Barta and Temple with polynomials for a Coulomb-plus-quadratic potential in a box

(a) A particle in the interval 0 < x < 1, with ψ = 0 on the boundary, has H = −d²/dx² + V with V = 2/x − 12x² (ħ²/2m = 1). E₀ is its lowest energy. Enclose E₀.
(b) As in (a), with V = 2/x − 20x².

Bounds are rounded outwards (lower ones down, upper ones up), the second level without V is rounded down, and energy variances are rounded up. Gaps and percentages come from the rounded numbers as printed.

(a) Writing ψ = xf(x) makes f a radial function in 3 dimensions, with ∇²f = f″ + 2f′/x and weight x².

If f > 0 inside, Barta's inequality gives E₀ ≥ inf U, where U = Hf/f.

For f = (1 − x)(1 + 2x) = 1 + x − 2x², Hf = 14 − 4x − 12x² − 12x³ + 24x⁴, and
  (1 − x)(1 + 2x)(U − 53/6) = 31/6 − 77x/6 + 17x²/3 − 12x³ + 24x⁴ = (x − 7/12)²(22/15 + 16x + 24x²) + (147/10)(x − 71/126)² ≥ 0
so E₀ ≥ 53/6 > 8.833.

Without V the second level of this sector is 4π² > 39. As
  x(V + 10) = 2 + 10x − 12x³ = (1 − x)(2 + 12x + 12x²) ≥ 0
H's second level is E₁ ≥ 39 − 10 = 29 = ρ. If E₁ ≥ ρ, then (H − E₀)(H − ρ) ≥ 0, so a state of mean energy η < ρ and variance σ² gives Temple's bounds η − σ²/(ρ − η) ≤ E₀ ≤ η.

For f = 1 + 2x − 5x² + 2x³, (H − 11)f = −2/x + 23 − 56x + 47x² − 46x³ + 60x⁴ − 24x⁵. Averaging over the normalized measure, ⟨xⁿ⟩ = 3/(n + 3). Then
  ‖f‖² = ⟨1 + 4x − 6x² − 16x³ + 33x⁴ − 20x⁵ + 4x⁶⟩ = 1 + 3 − 18/5 − 8 + 99/7 − 15/2 + 4/3 = 79/210
  (f, (H − 11)f) = ⟨−2/x + 19 − 184x² + 374x³ − 379x⁴ + 420x⁵ − 440x⁶ + 240x⁷ − 48x⁸⟩ = −3 + 19 − 552/5 + 187 − 1137/7 + 315/2 − 440/3 + 72 − 144/11 = −199/2310
  ‖(H − 11)f‖² = ⟨4/x² − 92/x + 753 − 2764x + 5482x² − 7620x³ + 10217x⁴ − 12148x⁵ + 10444x⁶ − 7776x⁷ + 5808x⁸ − 2880x⁹ + 576x¹⁰⟩ = 12 − 138 + 753 − 2073 + 16446/5 − 3810 + 30651/7 − 9111/2 + 10444/3 − 11664/5 + 1584 − 720 + 1728/13 = 5107/2730
so η = 11 + (−199/2310)/(79/210) = 9360/869 and σ² = (5107/2730)/(79/210) − (199/869)² < 4.93. Thus E₀ ≥ 9360/869 − 4.93/(29 − 9360/869) > 10.500.

So 10.500 ≤ E₀ ≤ 10.772, a gap of 2.6% of the kinetic energy (10.5). Numerically (uncertified) E₀ ≈ 10.6988. On the same scale the lower bounds 8.833 and 10.500 miss it by 18% and 1.9%, and the upper by 0.70%.

(b) For f = (1 − x)(1 + 2x) = 1 + x − 2x², Hf = 14 − 4x − 20x² − 20x³ + 40x⁴, and
  (1 − x)(1 + 2x)(U − 28/5) = 42/5 − 48x/5 − 44x²/5 − 20x³ + 40x⁴ = 40(x² − x/4 − 3/10)² + (507/40)(x − 8/13)² + x²/40 ≥ 0
so E₀ ≥ 28/5 = 5.6.

As
  x(V + 18) = 2 + 18x − 20x³ = (1 − x)(2 + 20x + 20x²) ≥ 0
H's second level is E₁ ≥ 39 − 18 = 21 = ρ.

For f = 1 + x − 3x² + x³, (H − 8)f = 12 − 26x + 6x² − 28x³ + 60x⁴ − 20x⁵. Averaging over the normalized measure, ⟨xⁿ⟩ = 3/(n + 3). Then
  ‖f‖² = ⟨1 + 2x − 5x² − 4x³ + 11x⁴ − 6x⁵ + x⁶⟩ = 1 + 3/2 − 3 − 2 + 33/7 − 9/4 + 1/3 = 25/84
  (f, (H − 8)f) = ⟨12 − 14x − 56x² + 68x³ − 12x⁴ + 130x⁵ − 228x⁶ + 120x⁷ − 20x⁸⟩ = 12 − 21/2 − 168/5 + 34 − 36/7 + 195/4 − 76 + 36 − 60/11 = 81/1540
  ‖(H − 8)f‖² = ⟨144 − 624x + 820x² − 984x³ + 2932x⁴ − 3936x⁵ + 2544x⁶ − 3600x⁷ + 4720x⁸ − 2400x⁹ + 400x¹⁰⟩ = 144 − 468 + 492 − 492 + 8796/7 − 1476 + 848 − 1080 + 14160/11 − 600 + 1200/13 = 4156/1001
so η = 8 + (81/1540)/(25/84) = 11243/1375 and σ² = (4156/1001)/(25/84) − (243/1375)² < 14. Thus E₀ ≥ 11243/1375 − 14/(21 − 11243/1375) > 7.08.

So 7.08 ≤ E₀ ≤ 8.18, a gap of 10% of the kinetic energy (10.9). Numerically (uncertified) E₀ ≈ 7.953. On the same scale the lower bounds 5.60 and 7.08 miss it by 22% and 8.0%, and the upper by 2.1%.